Barta's bound for the Heisenberg model on a 12-site fragment of the square lattice

For 12 spins 1/2, H = Σ Sᵢ·Sⱼ over 15 bonds: 1–2, 1–3, 2–4, 3–4, 4–5, 4–6, 5–7, 6–7, 6–9, 7–10, 8–9, 8–11, 9–10, 9–12, 11–12. Bound the lowest energy E with total Sᶻ = 1, and the step from E to the lowest energy with Sᶻ = 2.

Bounds are rounded outwards (lower ones down, upper ones up) unless marked “about”. Errors and the step's range come from the printed bounds.

Rotating the sublattice {1,4,7,9,11} by π about z (Marshall) makes every exchange element −1/2, so E ≥ min Hψ/ψ for any ψ > 0 on the 792 configurations with 5 spins down. By Lieb–Mattis the ground state has spin (7 − 5)/2 = 1, so E is its energy. If a counts antiparallel bonds, ψ = 1 has Hψ/ψ = 3.75 − a. As a is at most 15 and averages 15×2×5×7/(12×11) = 175/22, −11.25 ≤ E ≤ −4.204.

Take ψ = tᵃ with t = 1.32. Exchanging an antiparallel bond's spins adds −½t^(the change in a) to the diagonal energy. The worst configuration at each a:
a | configurations | down spins of the worst | Hψ/ψ
15 | 1 | {1,4,7,9,11} | −3.75 − ½(4t⁻² + 2t⁻³ + 7t⁻⁴ + 2t⁻⁵) ≥ −6.736
13 | 6 | {2,3,7,9,11} | −2.75 − ½(2 + t⁻¹ + 5t⁻² + 2t⁻³ + 3t⁻⁴) ≥ −6.493
12 | 4 | {1,4,5,9,11} | −2.25 − ½(t³ + t⁻¹ + 7t⁻² + t⁻³ + 2t⁻⁴) ≥ −6.335
11 | 66 | {1,4,6,9,11} | −1.75 − ½(t⁴ + 2 + 8t⁻²) ≥ −6.564
10 | 58 | {1,4,6,7,11} | −1.25 − ½(t⁵ + t + 2 + t⁻¹ + 5t⁻²) ≥ −6.728
9 | 156 | {1,4,6,8,9} | −0.75 − ½(t⁴ + 3t² + 1 + 4t⁻²) ≥ −6.530
8 | 178 | {1,6,7,8,9} | −0.25 − ½(t⁵ + 2t² + t + 3 + t⁻¹) ≥ −6.535
7 | 163 | {2,4,6,8,9} | 0.25 − ½(t⁴ + 6t²) ≥ −6.496
6 | 112 | {1,2,8,9,10} | 0.75 − ½(t⁴ + 2t³ + 3t²) ≥ −5.682
5 | 26 | {1,2,5,7,10} | 1.25 − ½(2t⁴ + 3t²) ≥ −4.400
4 | 18 | {2,4,5,6,7} | 1.75 − ½(t⁵ + t⁴ + t³ + t²) ≥ −3.793
3 | 2 | {1,2,3,4,6} | 2.25 − ½(t⁴ + t³ + t²) ≥ −1.290
2 | 2 | {1…5} | 2.75 − ½(t⁵ + t³) ≥ −0.404
So E ≥ −6.736. Raising t worsens the row a = 10, and lowering it a = 15. Numerically, those values of a hold 10% and 21% of the true state's weight.

For comparison, H is the sum of the stars of 2, 3 and 4 bonds around {1,4,7,9,11}, with the minima −(2 + 2)/4, −(3 + 2)/4 and −(4 + 2)/4, so E ≥ −2×1 − 1.25 − 2×1.5 = −6.25.

The eigenvector certifies −5.98926 ≤ E ≤ −5.98925. Barta's and Rayleigh's bounds, each optimized, with parameters counted after symmetry and errors relative to that upper end:
  tᵃ (1 parameter): −6.731 (12%) and −5.562 (7.1%)
  a factor per bond and site (11 parameters): −6.225 (3.9%) and −5.723 (4.4%)
  + pairs at distance 2 (19 parameters, 0.1 s): −6.133 (2.4%) and −5.953 (0.61%)
  + all pairs (25 parameters, 0.1 s): −6.087 (1.6%) and −5.9803 (0.15%)
Rayleigh's best t is about 1.522, and at its unrounded value Barta's bound is about −9.8.

With 4 spins down, such functions give [−5.02, −4.809]. So by them alone the step lies between −5.02 + 5.9803 = 0.9603 and −4.809 + 6.087 = 1.278. That sector's eigenvector certifies [−4.83522, −4.83521], and the two eigenvectors narrow the difference to [1.15403, 1.15405].